Do 4sσ and 5fπ cross in BBe⁸⁺?

An electron in ℝ³ has H = −½Δ − 5/r_A − 4/r_B in atomic units, with A and B fixed R apart. In ξ = (r_A+r_B)/R and η = (r_B−r_A)/R, the level 4sσ has axial angular momentum m = 0, 3 nodes in ξ and no node in η, and 5fπ has m = 1, one node in ξ and 2 nodes in η (the names are those of the united atom). Are their energies E(R) ever equal?

Bounds are rounded outwards (lower ones down, upper ones up). The column "apart by at least" and the percentage come from the printed bounds.

4sσ starts from charge 9's 4s as −81/32 + (135/8)R². At large R, 4sσ becomes A's n = 4 parabolic state with n₁ = 3, n₂ = 0, at −25/32. There it is about −25/32 − 4/R + 72/(5R²).
5fπ starts from charge 9's 5f as −81/50 − 0.06171R². 3pπ, 4dπ and 5fπ never cross, so at large R they end at −25/18 (n = 3 on A), −8/9 (n = 3 on B) and −25/32 (n = 4 on A), 5fπ with parabolic numbers n₁ = 1, n₂ = 1. There it is about −25/32 − 4/R.
These series put 4sσ lower at small R and 5fπ lower at large R.

With E = −2p²/R², 2r_Ar_B(H−E) is the sum of X = −∂(ξ²−1)∂ + m²/(ξ²−1) + p²(ξ²−1) − 9Rξ on ξ > 1 and Y = −∂(1−η²)∂ + m²/(1−η²) + p²(1−η²) − Rη on |η| < 1. 4sσ pairs X's fourth eigenvalue α with Y's lowest β, and 5fπ the second with the third. As α + β grows with p and vanishes at the level, a level is above a trial energy exactly when its α + β > 0 there. On Laguerre and Legendre series, X and Y are diagonal plus a sum of squares. Dropping the squares beyond a cut gives exact floors under α and β, and zeroing the coefficients beyond it gives ceilings.
At R = 1 and p = 0.95, 4sσ has α ≤ −0.8 and β ≤ 0.5, so α + β ≤ −0.3; 5fπ has α ≥ −11.4 and β ≥ 12.4, so α + β ≥ 1. So 4sσ < −2(0.95/1)² < 5fπ.
At R = 1.8 and p = 1.65, 4sσ has α ≥ −0.1 and β ≥ 0.9, so α + β ≥ 0.8; 5fπ has α ≤ −14.1 and β ≤ 13.5, so α + β ≤ −0.6. So 5fπ < −2(1.65/1.8)² < 4sσ.
Hence they cross between 1 and 1.8. At 1.8, cuts at N Laguerre and L Legendre terms give:
N | L | 5fπ | 4sσ | apart by at least | time
5 | 4 | [−1.88, −1.73] | [−1.63, −1.61] | 0.1 | 10 ms
5 | 6 | [−1.743, −1.742] | [−1.620, −1.619] | 0.122 | 10 ms

Bisecting [1, 1.8], with cuts that enclose each level to 1/30 of their difference before rounding:
R | 4sσ | 5fπ | lower | N, L (each the larger of the two levels')
1.5 | [−1.692, −1.691] | [−1.727, −1.725] | 5fπ | 6, 6
1.2 | [−1.781, −1.780] | [−1.700, −1.698] | 4sσ | 6, 5
1.4 | [−1.7191, −1.7190] | [−1.7180, −1.7179] | 4sσ | 6, 7
1.45 | [−1.706, −1.705] | [−1.723, −1.721] | 5fπ | 6, 6
1.42 | [−1.7135, −1.7134] | [−1.7197, −1.7196] | 5fπ | 6, 6
1.41 | [−1.7163, −1.7162] | [−1.7189, −1.7187] | 5fπ | 6, 6
1.405 | [−1.71766, −1.71764] | [−1.71835, −1.71834] | 5fπ | 6, 7
1.402 | [−1.71851, −1.71849] | [−1.71810, −1.71808] | 4sσ | 6, 7
A crossing lies in [1.402, 1.405], a range of 0.21%. The product RE falls as R grows, by the virial theorem, so the energy there is between 1.405×(−1.7177)/1.402 ≥ −1.7214 and 1.402×(−1.7185)/1.405 ≤ −1.7148, using long cuts for 4sσ's floor at 1.405 and its ceiling at 1.402.

There, uncertified, 4sσ has kinetic energy 1.32, ⟨ξ⟩ = 2.93 and ⟨η⟩ = 0.49 in its eigenfunctions of X and Y, and 5fπ has 1.84, 2.80 and −0.02, so the slopes differ by 0.52/1.40 ≈ 0.37.

Since RE falls, on a stretch [x, y] the difference 4sσ − 5fπ is at least (y × 4sσ's floor at y − x × 5fπ's ceiling at x)/y:
on [3.25, 4], (3.25×1.69 − 4×1.34)/4 ≥ 0.0331;
on [2.73, 3.25], (2.73×1.72 − 3.25×1.41)/3.25 ≥ 0.0348;
on [2.37, 2.73], (2.37×1.74 − 2.73×1.47)/2.73 ≥ 0.0405;
on [2.12, 2.37], (2.12×1.74 − 2.37×1.52)/2.37 ≥ 0.0364;
on [1.94, 2.12], (1.94×1.74 − 2.12×1.56)/2.12 ≥ 0.0322;
on [1.81, 1.94], (1.81×1.74 − 1.94×1.6)/1.94 ≥ 0.0234;
on [1.8, 1.81], (1.8×1.74 − 1.81×1.62)/1.81 ≥ 0.110.
That excludes a crossing from 1.8 to 4.